Density-matrix bounds for the H₅⁻ pyramid as it expands, (6e, 5o)

The 5 protons form a square pyramid (apex last), whose edges all have the length r = 0.8, 1, 1.3, 1.6, 2, 2.5 and 3 Å. At each point H is the Coulomb Hamiltonian of 6 electrons in the 5 natural orbitals of a ¹A₁ CASSCF/6-31G solution. This finite model is defined by its integrals in double precision, and its lower bounds say nothing about the continuum.

Orbitals at 1 Å (C2v labels; main atomic weights):
1 (a₁): σ; H1/H2/H3/H4 1s 68%, H5 1s 30%
2 (b₁): nonbonding; H1/H3 1s 95%
3 (b₂): nonbonding; H2/H4 1s 95%
4 (a₁): σ*
5 (a₁): σ*; H5 1s 68%, H1/H2/H3/H4 1s 31%

E(r) is H's lowest singlet eigenvalue, in millihartree (mEh) from −2.302 hartree. The correlation energy will mean its depth below the restricted Hartree–Fock solution of H that is reached from Φ, the closed-shell determinant of these orbitals with most weight in that state. How do the lower bounds hold up along this path, and do MP2 or coupled cluster fall below them?

Energy bounds are rounded outwards (lower ones down, upper ones up), and MP2, CCSD and CCSD(T) energies towards E. The bounds' gaps, and the percentages that follow, come from the printed numbers.

⟨H⟩ is linear in the one- and two-electron density matrices (the moments), so its minimum under conditions that every state obeys is a lower bound, here certified in interval arithmetic. The minimizing moments are called the optimum. With annihilators a, occupations n = a†a and their total N, ⟨B†B⟩ ≥ 0 for any linear combination B of monomials aa (D), a†a† (Q) or a†a (G). For aaa (T1) or a†aa (T2), the three-electron terms cancel in ⟨B†B + BB†⟩ ≥ 0. The moments are spin-invariant, and obey the sum rules ⟨X(N − 6)⟩ = ⟨XS_z⟩ = 0 for X = 1 or a†a.

Full CI gives the trial state Ψ (¹A₁), which is numerically exact, so the gaps below are the lower bounds' own slack.
r | natural occupations | weight of Φ | correlation energy | E ≤
0.8 Å | 1.99 1.97 1.97 0.03 0.03 | 0.97 | 30.3 | 226.957
1 Å | 1.99 1.96 1.96 0.06 0.04 | 0.95 | 41.1 | −42.127
1.3 Å | 1.98 1.89 1.89 0.14 0.11 | 0.88 | 69.2 | −168.551
1.6 Å | 1.96 1.77 1.77 0.27 0.23 | 0.76 | 112 | −184.302
2 Å | 1.93 1.58 1.58 0.48 0.43 | 0.58 | 186 | −166.217
2.5 Å | 1.93 1.38 1.38 0.68 0.63 | 0.44 | 274 | −146.258
3 Å | 1.97 1.21 1.21 0.83 0.78 | 0.35 | 344 | −131.816

Lower bounds, with each gap as a share of the correlation energy:
r | DQ | DQG | DQG+T1 | DQG+T1+T2
0.8 Å | 205.3 (71%) | 225.397 (5.1%) | 226.649 (1.0%) | 226.952 (0.017%)
1 Å | −73.9 (77%) | −45.97 (9.4%) | −43.008 (2.1%) | −42.133 (0.015%)
1.3 Å | −232.8 (93%) | −178.15 (14%) | −171.39 (4.1%) | −168.578 (0.039%)
1.6 Å | −287.4 (92%) | −200.55 (15%) | −189.73 (4.8%) | −184.354 (0.046%)
2 Å | −327.1 (86%) | −189.2 (12%) | −175.01 (4.7%) | −166.365 (0.080%)
2.5 Å | −333.9 (68%) | −164.14 (6.5%) | −152.93 (2.4%) | −146.373 (0.042%)
3 Å | −315.7 (53%) | −138.76 (2.0%) | −133.697 (0.55%) | −131.832 (0.0047%)
mean seconds | 0.03 | 0.05 | 0.07 | 0.2

Next is the DQG optimum, uncertified. An eigenvalue is the least value of a condition's mean square over B with coefficients of norm 1 (– if above −10⁻⁵). At 2.5 Å and 3 Å another singlet is so close that the optimum may resemble a mixture of states.
r | DQG gap | largest difference from Ψ's occupations | T1 eigenvalue | T2 eigenvalue | gap closed by T1
0.8 Å | 1.560 | 0.011 | −0.0078 | −0.018 | 80%
1 Å | 3.843 | 0.031 | −0.0097 | −0.024 | 77%
1.3 Å | 9.599 | 0.092 | −0.027 | −0.052 | 70%
1.6 Å | 16.248 | 0.19 | −0.051 | −0.093 | 67%
2 Å | 22.983 | 0.26 | −0.082 | −0.13 | 62%
2.5 Å | 17.882 | 0.16 | −0.087 | −0.14 | 63%
3 Å | 6.944 | 0.12 | −0.063 | −0.091 | 73%

At 0.8 Å, Ψ has the leading weights |22200⟩ 0.971, |22011⟩ 0.0060, |20211⟩ 0.0060 (digits are occupations of that point's natural orbitals, in order). The DQG optimum violates T2, for example on orbitals 2, 3 [nonbonding] and 4 [σ*]. Take B₁ = a†₄↑a₃↑a₂↑, B₂ = a†₂↓a₄↓a₃↑ and B₃ = a†₃↓a₄↓a₂↑ (braces are anticommutators).
rounded mean of | Ψ | DQG
{B₁†, B₁} = n₂↑n₃↑(1−n₄↑) + (1−n₂↑)(1−n₃↑)n₄↑ = n₄↑ + n₂↑n₃↑ − n₂↑n₄↑ − n₃↑n₄↑ | 0.974 | 0.990
{B₂†, B₂} = (1−n₂↓)n₃↑n₄↓ + n₂↓(1−n₃↑)(1−n₄↓) | 0.013 | 0.005
{B₃†, B₃} = n₂↑(1−n₃↓)n₄↓ + (1−n₂↑)n₃↓(1−n₄↓) | 0.013 | 0.005
{B₁†, B₂} = −[n₃↑ + (1−n₃↑)]a†₂↑a†₂↓a₄↓a₄↑ = −a†₂↑a†₂↓a₄↓a₄↑ | 0.070 | 0.077
{B₁†, B₃} = [n₂↑ + (1−n₂↑)]a†₃↑a†₃↓a₄↓a₄↑ = a†₃↑a†₃↓a₄↓a₄↑ | −0.070 | −0.077
{B₂†, B₃} = −[n₄↓ + (1−n₄↓)]a†₃↑a†₃↓a₂↓a₂↑ = −a†₃↑a†₃↓a₂↓a₂↑ | −0.001 | 0.000
For B = B₁ − 5B₂ + 5B₃, the last column gives ⟨B†B + BB†⟩ = 0.990 + 25×0.005 + 25×0.005 − 10×0.077 − 10×0.077 − 50×0.000 = −0.300, against 0.274 in Ψ. Alone, this 3×3 block, the better of two tried, gives E ≥ 225.757, closing 23% of the gap.

At 1 Å, Ψ has the leading weights |22200⟩ 0.953, |22011⟩ 0.010, |20211⟩ 0.010. The DQG optimum violates T1, for example on orbitals 2, 3 [nonbonding] and 4 [σ*]. For B = a₄↑a₃↓a₂↑, {B†, B} = n₂↑n₃↓n₄↑ + (1−n₂↑)(1−n₃↓)(1−n₄↑) = 1 − n₂↑ − n₃↓ − n₄↑ + n₂↑n₃↓ + n₂↑n₄↑ + n₃↓n₄↑ has the rounded mean 0.000 in Ψ, but −0.005 in that optimum. Alone, this inequality gives E ≥ −44.88, closing 28% of the gap.

That optimum also violates T2, for example on orbitals 2 [nonbonding] and 4, 5 [σ*]. Take B₁ = a†₂↑a₅↑a₄↑ and B₂ = a†₄↓a₄↑a₂↓.
rounded mean of | Ψ | DQG
{B₁†, B₁} = (1−n₂↑)n₄↑n₅↑ + n₂↑(1−n₄↑)(1−n₅↑) = n₂↑ − n₂↑n₄↑ − n₂↑n₅↑ + n₄↑n₅↑ | 0.953 | 0.973
{B₂†, B₂} = n₂↓n₄↑(1−n₄↓) + (1−n₂↓)(1−n₄↑)n₄↓ | 0.010 | −0.001
{B₁†, B₂} = [n₄↑ + (1−n₄↑)]a†₄↓a†₅↑a₂↓a₂↑ = a†₄↓a†₅↑a₂↓a₂↑ | 0.071 | 0.078
The last column's −0.001 for B₂ is already impossible, and the cross term makes it worse. For B = B₁ − 8B₂, ⟨B†B + BB†⟩ = 0.973 − 64×0.001 − 16×0.078 = −0.339, against 0.457 in Ψ. Alone, this 2×2 block gives E ≥ −45.25, closing 19% of the gap.

At 2 Å, where the DQG gap is largest in mEh, Ψ has the leading weights |22200⟩ 0.581, |22011⟩ 0.102, |20211⟩ 0.102. The DQG optimum violates T2, for example on orbitals 2 [nonbonding] and 4, 5 [σ*]. Take B₁ = a†₄↓a₄↑a₂↑ and B₂ = a†₅↓a₄↑a₂↑.
rounded mean of | Ψ | DQG
{B₁†, B₁} = n₂↑n₄↑(1−n₄↓) + (1−n₂↑)(1−n₄↑)n₄↓ = n₄↓ + n₂↑n₄↑ − n₂↑n₄↓ − n₄↑n₄↓ | 0.108 | 0.062
{B₂†, B₂} = n₂↑n₄↑(1−n₅↓) + (1−n₂↑)(1−n₄↑)n₅↓ | 0.074 | 0.019
{B₁†, B₂} = −[n₂↑n₄↑ − (1−n₂↑)(1−n₄↑)]a†₅↓a₄↓ = (1 − n₂↑ − n₄↑)a†₅↓a₄↓ | −0.083 | −0.084
In the last column the cross term's size exceeds the Cauchy–Schwarz limit √(0.062×0.019) = 0.034. For B = B₁ + B₂, ⟨B†B + BB†⟩ = 0.062 + 0.019 − 2×0.084 = −0.087, against 0.016 in Ψ. Alone, this 2×2 block gives E ≥ −186.7, closing 11% of the gap.

That optimum also violates T1, for example on orbitals 3 [nonbonding] and 4, 5 [σ*]. Take B₁ = a₅↑a₄↓a₃↑ and B₂ = a₅↓a₅↑a₃↑.
rounded mean of | Ψ | DQG
{B₁†, B₁} = n₃↑n₄↓n₅↑ + (1−n₃↑)(1−n₄↓)(1−n₅↑) = 1 − n₃↑ − n₄↓ − n₅↑ + n₃↑n₄↓ + n₃↑n₅↑ + n₄↓n₅↑ | 0.107 | 0.082
{B₂†, B₂} = n₃↑n₅↑n₅↓ + (1−n₃↑)(1−n₅↑)(1−n₅↓) | 0.104 | 0.049
{B₁†, B₂} = −[n₃↑n₅↑ − (1−n₃↑)(1−n₅↑)]a†₄↓a₅↓ = (1 − n₃↑ − n₅↑)a†₄↓a₅↓ | 0.083 | 0.084
In the last column the cross term's size exceeds the Cauchy–Schwarz limit √(0.082×0.049) = 0.063. For B = B₁ − B₂, ⟨B†B + BB†⟩ = 0.082 + 0.049 − 2×0.084 = −0.037, against 0.045 in Ψ. Alone, this 2×2 block gives E ≥ −188.6, closing 2.6% of the gap.

MP2, CCSD (iterated from the CISD amplitudes) and CCSD(T) are floating-point values for the same H, on the restricted Hartree–Fock solution that Φ relaxes to. A value below a lower bound is marked with the first rung that shows it. Unmarked values lie above E.
r | HOMO–LUMO gap (hartree) | MP2 | CCSD | CCSD(T)
0.8 Å | 0.61 | 237.5 | 227.125 | 226.997
1 Å | 0.51 | −26.4 | −41.58 | −41.976
1.3 Å | 0.38 | −136.9 | −167.15 | −168.35
1.6 Å | 0.31 | −127.8 | −182.0 | −185.05 < DQG+T1+T2
2 Å | 0.23 | −73.2 | −164.45 | −172.4 < DQG+T1+T2
2.5 Å | 0.18 | −35.9 | −148.4 < DQG+T1+T2 | −160.4 < DQG+T1
3 Å | 0.15 | −46.4 | −135.9 < DQG+T1 | −145.8 < DQG
CCSD(T) is below this H's exact energy at 1.6 Å, 2 Å, 2.5 Å and 3 Å, at 2.5 Å by at least −146.373 − (−160.4) = 14.027 mEh (5.1% of the correlation energy). CCSD is below this H's exact energy at 2.5 Å and 3 Å, at 3 Å by at least −131.832 − (−135.9) = 4.068 mEh (1.2% of the correlation energy).

One point's lower bound and another's upper bound enclose E(3 Å) − E(1.6 Å), which the trial energies put at 52.486.
conditions | at least | at most | width over that
DQG | −138.76 − (−184.302) = 45.542 | −131.816 − (−200.55) = 68.734 | 44%
DQG+T1 | −133.697 − (−184.302) = 50.605 | −131.816 − (−189.73) = 57.914 | 14%
DQG+T1+T2 | −131.832 − (−184.302) = 52.47 | −131.816 − (−184.354) = 52.538 | 0.13%
DQG+T1 proves that 1.6 Å is the lowest of these points in this orbital space, whereas DQG cannot rule out 2 Å.